⁶⁸Ni in the p3/2–f5/2–p1/2–g9/2 shell model with pairing and quadrupole forces

⁶⁸Ni is modelled as twelve neutrons outside an inert ⁵⁶Ni core, in the finite basis of the orbits 1p3/2, 0f5/2, 1p1/2 and 0g9/2 at ε = 0, 0.8, 1.1 and 3.5 MeV. They interact only through pairing of time-reversed states, with G = 0.3 MeV (so that a J = 0 pair in one orbit gains (j + ½)G), and the force −0.05 MeV·(r₁r₂/b²)² P₂(cos θ₁₂) between distinct nucleons, for oscillator orbitals of length b. Bound the ground-state energy E, the lowest of 47,722 levels.

Bounds are rounded outwards (lower ones down, upper ones up). Gaps come from the printed numbers.

Some diagonal elements of the interaction V, in MeV:
f5/2–f5/2, J = 0, 2, 4: −1.13, −0.02, 0.12
f5/2–p1/2, J = 2, 3: −0.03, 0.14
f5/2–g9/2, J = 2…7: −0.24, −0.08, 0.06, 0.15, 0.11, −0.13
p1/2–p1/2, J = 0: −0.30
p1/2–g9/2, J = 4, 5: 0, 0
g9/2–g9/2, J = 0, 2, 4, 6, 8: −1.87, −0.24, −0.01, 0.18, 0.07
Between J = 0 pairs in p3/2, f5/2, p1/2, g9/2, V ≈ [−0.80, −0.78, −0.71, −0.95; −0.78, −1.13, −0.76, −1.16; −0.71, −0.76, −0.30, −0.67; −0.95, −1.16, −0.67, −1.87].

Average over all determinants of (p3/2)⁴ (f5/2)⁶ (p1/2)². Pair counts times means of the unrounded V are 6·(−0.0325) for p3/2–p3/2, 24·0.0100 for p3/2–f5/2, 8·0.1013 for p3/2–p1/2, 15·(−0.0137) for f5/2–f5/2, 12·0.0700 for f5/2–p1/2 and 1·(−0.3000) for p1/2–p1/2. With Σε = 7, this centroid gives E ≤ 8.19.

H is the sum over 66 pairs of V + (ε₁ + ε₂)/11, whose lowest eigenvalues are at least −3.427 (J = 0⁺), −0.255 (J = 2⁺), −0.134 (J = 0⁺), −0.078 (J = 1⁺), −0.006 (J = 2⁺) and 0.005 (J = 4⁺). So E ≥ 66·(−3.427) ≥ −226.19. By Yang's bound one pair state holds at most 12·12/(2·22) = 36/11 pairs, so filling the multiplets gives E ≥ (36/11)·(−3.427) + (180/11)·(−0.255) + (36/11)·(−0.134) + (108/11)·(−0.078) + (180/11)·(−0.006) + (186/11)·0.005 ≥ −16.61.

Minimizing ⟨H⟩ over two-body density matrices that obey necessary conditions gives a lower bound. Coupled to good angular momentum, the matrix has 65 entries. D, Q and G require ⟨O†O⟩ ≥ 0 for O = aa, a†a† and a†a, and T1 and T2 require ⟨O†O + OO†⟩ ≥ 0 for a†a†a† and a†a†a, in blocks labelled by the rank and parity of O. Where a row's optimum clearly violates a block not yet imposed, one is named.
conditions | blocks, largest size | E ≥ | gap | violated eigenvalue | time
D | 13, 6 | −226.163 | 11845% | G(1⁺): −7.2 | 30 ms
DQ | 26, 6 | −146.161 | 7767% | G(1⁺): −4.0 | 50 ms
DG | 29, 9 | 5.123 | 56% | Q(0⁺): −0.20 | 80 ms
DQG | 42, 9 | 5.631 | 30% | T2(9/2⁺): −0.094 | 70 ms
+T1 | 63, 16 | 5.690 | 27% | T2(9/2⁺): −0.047 | 0.2 s
+T2 | 88, 50 | 6.148 | 4.1% | – | 1 s
From above, Hartree–Fock (70 ms) gives 8.190, seniority 0 (23 states, 10 ms) gives 6.322 and diagonalization in the better parity sector (23,884 states, 1 s) gives 6.228. So 6.148 ≤ E ≤ 6.228 MeV, with the lower bound from the +T2 row, whose own certificate isn't printed. Gaps to that upper bound are shares of 1.962 MeV, the trial state's gain below the centroid.

In the trial state, the DQG certificate's squares make up its gap of 0.597 MeV (Q 42%, D 30%, G 28%). Of its 16 G blocks, these matter most. Listed, from unrounded values, are the lowest eigenvalue at the DQ optimum, the MeV lost if the block is dropped, its squares' value in the trial state, and the main transitions in its leading square.
block | eigenvalue | loss | value | transitions
(1⁺) | −4.00 | 1.1 | 0.01 | 60% g9/2→g9/2, 19% f5/2→f5/2, 15% p3/2→p3/2
(3⁺) | −4.00 | 0.45 | 0.02 | 99% g9/2→g9/2
(3⁻) | −3.61 | 0.085 | 0.02 | 75% g9/2→p3/2, 20% g9/2→f5/2
(4⁻) | −4.00 | 0.071 | 0.02 | 67% g9/2→p3/2, 19% g9/2→p1/2, 9% g9/2→f5/2
(2⁺) | −3.61 | 0.047 | 0.07 | 45% p1/2→p3/2, 30% f5/2→p3/2, 11% p3/2→f5/2
(2⁻) | −3.61 | 0.039 | 0.01 | 94% g9/2→f5/2, 6% f5/2→g9/2
(5⁻) | −4.00 | 0.016 | 0.01 | 55% g9/2→p1/2, 24% g9/2→f5/2, 13% g9/2→p3/2

The orbits' occupations (uncertified), and the number of pairs in the fullest J = 0 state, with I the total spin:
optimum | p3/2 | f5/2 | p1/2 | g9/2 | pairs | ⟨I²⟩
DQ | 2.45 | 3.55 | 1.00 | 5.00 | 45.08 | −1214.1
DQG | 3.51 | 4.83 | 1.36 | 2.30 | 2.37 | 0.0
+T1 | 3.56 | 4.96 | 1.37 | 2.10 | 2.33 | 0.009
+T2 | 3.66 | 5.12 | 1.44 | 1.78 | 2.11 | 0.2
Hartree–Fock | 4.00 | 6.00 | 2.00 | 0 | 1.00 | 0
seniority 0 | 3.70 | 5.23 | 1.47 | 1.60 | 2.05 | 0
diagonalization | 3.68 | 5.19 | 1.43 | 1.69 | 2.07 | 0

The lowest level of each of these spins, with the same H, has these two lower bounds and upper bound:
I | DQG | +T2 | E ≤
0 | 5.63 | 6.16 | 6.23
2 | 5.75 | 6.26 | 9.34
4 | 6.04 | 6.63 | 9.34
6 | 6.51 | 7.30 | 9.80
8 | 7.20 | 8.29 | 10.06
10 | 8.10 | 9.62 | 12.37
Above the I = 0 level, I = 2 lies at 0.03 to 3.18, I = 4 lies at 0.40 to 3.18 and I = 6 lies at 1.07 to 3.64 MeV, and I = 8 and 10 lie above it too.